Consistent marginals for the spin-½ XXZ J₁–J₂ chain

Each site n ∈ ℤ has a spin Sₙ of length ½ (ħ = 1), and

H = Σₙ [SˣₙSˣₙ₊₁ + SʸₙSʸₙ₊₁ + 2 (SᶻₙSᶻₙ₊₁ + SᶻₙSᶻₙ₊₂) + SˣₙSˣₙ₊₂ + SʸₙSʸₙ₊₂].

Bound the ground-state energy per site, e, by requiring a cluster's density matrix to look translation invariant.

Gaps and percentages come from the printed, rounded numbers, unless stated otherwise.

On S₁…S₄, sharing each term equally among its copies gives

K = (1/3) (Sˣ₁Sˣ₂ + Sʸ₁Sʸ₂ + Sˣ₂Sˣ₃ + Sʸ₂Sʸ₃ + Sˣ₃Sˣ₄ + Sʸ₃Sʸ₄) + (2/3) (Sᶻ₁Sᶻ₂ + Sᶻ₂Sᶻ₃ + Sᶻ₃Sᶻ₄) + (1/2) (Sˣ₁Sˣ₃ + Sʸ₁Sʸ₃ + Sˣ₂Sˣ₄ + Sʸ₂Sʸ₄) + Sᶻ₁Sᶻ₃ + Sᶻ₂Sᶻ₄,

whose translates add up to H. The sectors of K begin at −1.0583 for total Sᶻ = 0 (6 states), −0.347 for ±1 (4) and 1 for ±2 (1). The lowest is a root of 18λ³ + 18λ² − 3λ − 2. So e ≥ −1.0583 (bounds are verified and rounded outwards). Averaged over translations, the true state has the same reduced density matrix (marginal) on S₁S₂S₃ and S₂S₃S₄, and minimizing ⟨K⟩ under that condition raises the bound to −1. To see what matters, each row below requires one more operator to have the same mean on all its copies in the cluster. Each was picked for its gain and simplicity, from up to 13 tried at that step.

operator | copies' means in the previous optimal density matrix | e ≥ | part of the full gain so far
SᶻₙSᶻₙ₊₁ | −0.11, 0.09, −0.11 | −1.01371 | 76%
SˣₙSˣₙ₊₁ + SʸₙSʸₙ₊₁ | −0.08, 0.08, −0.08 | −1 | 100%

The multipliers of these conditions add terms that cancel between translates. Rounded, they give the certificate

K′ = 0.25 (Sˣ₁Sˣ₂ + Sʸ₁Sʸ₂) + 0.5 (Sˣ₂Sˣ₃ + Sʸ₂Sʸ₃) + 0.25 (Sˣ₃Sˣ₄ + Sʸ₃Sʸ₄) + 0.5 Sᶻ₁Sᶻ₂ + Sᶻ₂Sᶻ₃ + 0.5 Sᶻ₃Sᶻ₄ + 0.5 (Sˣ₁Sˣ₃ + Sʸ₁Sʸ₃) + 0.5 (Sˣ₂Sˣ₄ + Sʸ₂Sʸ₄) + Sᶻ₁Sᶻ₃ + Sᶻ₂Sᶻ₄.

On ↑↑↓↓, ↑↓↑↓, ↑↓↓↑, ↓↑↑↓, ↓↑↓↑, ↓↓↑↑ the matrix is [[−0.5, 0.25, 0.25, 0.25, 0, 0], [0.25, 0, 0.125, 0.125, 0, 0], [0.25, 0.125, −0.5, 0, 0.125, 0.25], [0.25, 0.125, 0, −0.5, 0.125, 0.25], [0, 0, 0.125, 0.125, 0, 0.25], [0, 0, 0.25, 0.25, 0.25, −0.5]]. The sectors of K′ begin at −1 for total Sᶻ = 0, −0.520 for ±1 and 1 for ±2. So e ≥ −1.

On S₁…S₅, equal shares give −0.832, and equal marginals on S₁…S₄ and S₂…S₅ give −0.729.

operator | copies' means in the previous optimal density matrix | e ≥ | part of the full gain so far | lost if only this row is dropped (from unrounded values)
SˣₙSˣₙ₊₂ + SʸₙSʸₙ₊₂ | −0.29, −0.45, −0.29 | −0.787 | 44% | 35%
SᶻₙSᶻₙ₊₁ | −0.078, −0.008, −0.008, −0.078 | −0.753 | 77% | 7%
SᶻₙSᶻₙ₊₂ | −0.170, −0.211, −0.170 | −0.743 | 86% | 16%
SˣₙSˣₙ₊₁ + SʸₙSʸₙ₊₁ | −0.13, −0.03, −0.03, −0.13 | −0.729 | 100% | 14%

Rounded, the multipliers of these conditions give

K″ = 0.14 (Sˣ₁Sˣ₂ + Sʸ₁Sʸ₂) + 0.36 (Sˣ₂Sˣ₃ + Sʸ₂Sʸ₃) + 0.36 (Sˣ₃Sˣ₄ + Sʸ₃Sʸ₄) + 0.14 (Sˣ₄Sˣ₅ + Sʸ₄Sʸ₅) + 0.44 Sᶻ₁Sᶻ₂ + 0.56 Sᶻ₂Sᶻ₃ + 0.56 Sᶻ₃Sᶻ₄ + 0.44 Sᶻ₄Sᶻ₅ + 0.48 (Sˣ₁Sˣ₃ + Sʸ₁Sʸ₃) + 0.04 (Sˣ₂Sˣ₄ + Sʸ₂Sʸ₄) + 0.48 (Sˣ₃Sˣ₅ + Sʸ₃Sʸ₅) + Sᶻ₁Sᶻ₃ + Sᶻ₃Sᶻ₅.

The sectors of K″ begin at −0.7314 for total Sᶻ = ±½, −0.719 for ±3/2 and 1 for ±5/2. So e ≥ −0.732. The last row's −0.729 uses the multipliers before rounding, in a separate certificate.

Matrix-product states of bond dimension χ give e ≤ −0.594 (χ = 2), −0.642 (χ = 4), −0.657 (χ = 8), −0.659 (χ = 16) and −0.660 (χ = 32). The best product state found has −0.500, so the correlation energy is about 0.160. The table's three lower bounds impose no condition, equal means for the terms of H, and equal marginals. The gap from the third to −0.660 is given relative to the correlation energy.

cluster | states | no condition | terms of H | marginals | gap | time
S₁S₂S₃ | 8 | −1 | −1 | −1 | 213% | 0.4 s
S₁…S₄ | 16 | −1.0583 | −1 | −1 | 213% | 0.04 s
S₁…S₅ | 32 | −0.832 | −0.729 | −0.729 | 43% | 0.06 s
S₁…S₆ | 64 | −0.847 | −0.726 | −0.723 | 39% | 0.08 s
S₁…S₇ | 128 | −0.745 | −0.706 | −0.702 | 26% | 0.2 s
S₁…S₈ | 256 | −0.794 | −0.70401 | −0.702 | 26% | 2 s

Hence −0.702 ≤ e ≤ −0.660. The lower bound comes from the marginals on S₁…S₇, by a separate certificate that is not printed. On S₁…S₈, operators outside H close 5% of the gap left at −0.70401.

uncertified mean | optimum on 4 spins | on 8 | trial state
SˣₙSˣₙ₊₁ + SʸₙSʸₙ₊₁ | 0.000 | −0.031 | −0.079
SᶻₙSᶻₙ₊₁ | 0.000 | −0.011 | −0.036
SˣₙSˣₙ₊₂ + SʸₙSʸₙ₊₂ | −0.500 | −0.277 | −0.210
SᶻₙSᶻₙ₊₂ | −0.250 | −0.186 | −0.150

The optimum has entropy under 0.01 bits on S₁…S₄ but 1.00 on S₁S₂S₃, a drop that no translation-invariant state can have. On S₁…S₈ the drop is 1.0 bits.

With coefficient g on O = SᶻₙSᶻₙ₊₁ + SᶻₙSᶻₙ₊₂, equal marginals within S₁…S₇ and freshly optimized trial states with χ ≤ 16 give:

g | e ≥ | e ≤ | product state | gap | ⟨O⟩ at the optimum | in the trial state
0.5 | −0.434 | −0.408 | −0.281 | 20% | −0.156 | −0.147
1 | −0.517 | −0.485 | −0.281 | 16% | −0.172 | −0.162
2 | −0.702 | −0.659 | −0.500 | 27% | −0.197 | −0.185
3 | −0.907 | −0.858 | −0.750 | 45% | −0.214 | −0.216
4 | −1.127 | −1.082 | −1.000 | 55% | −0.225 | −0.231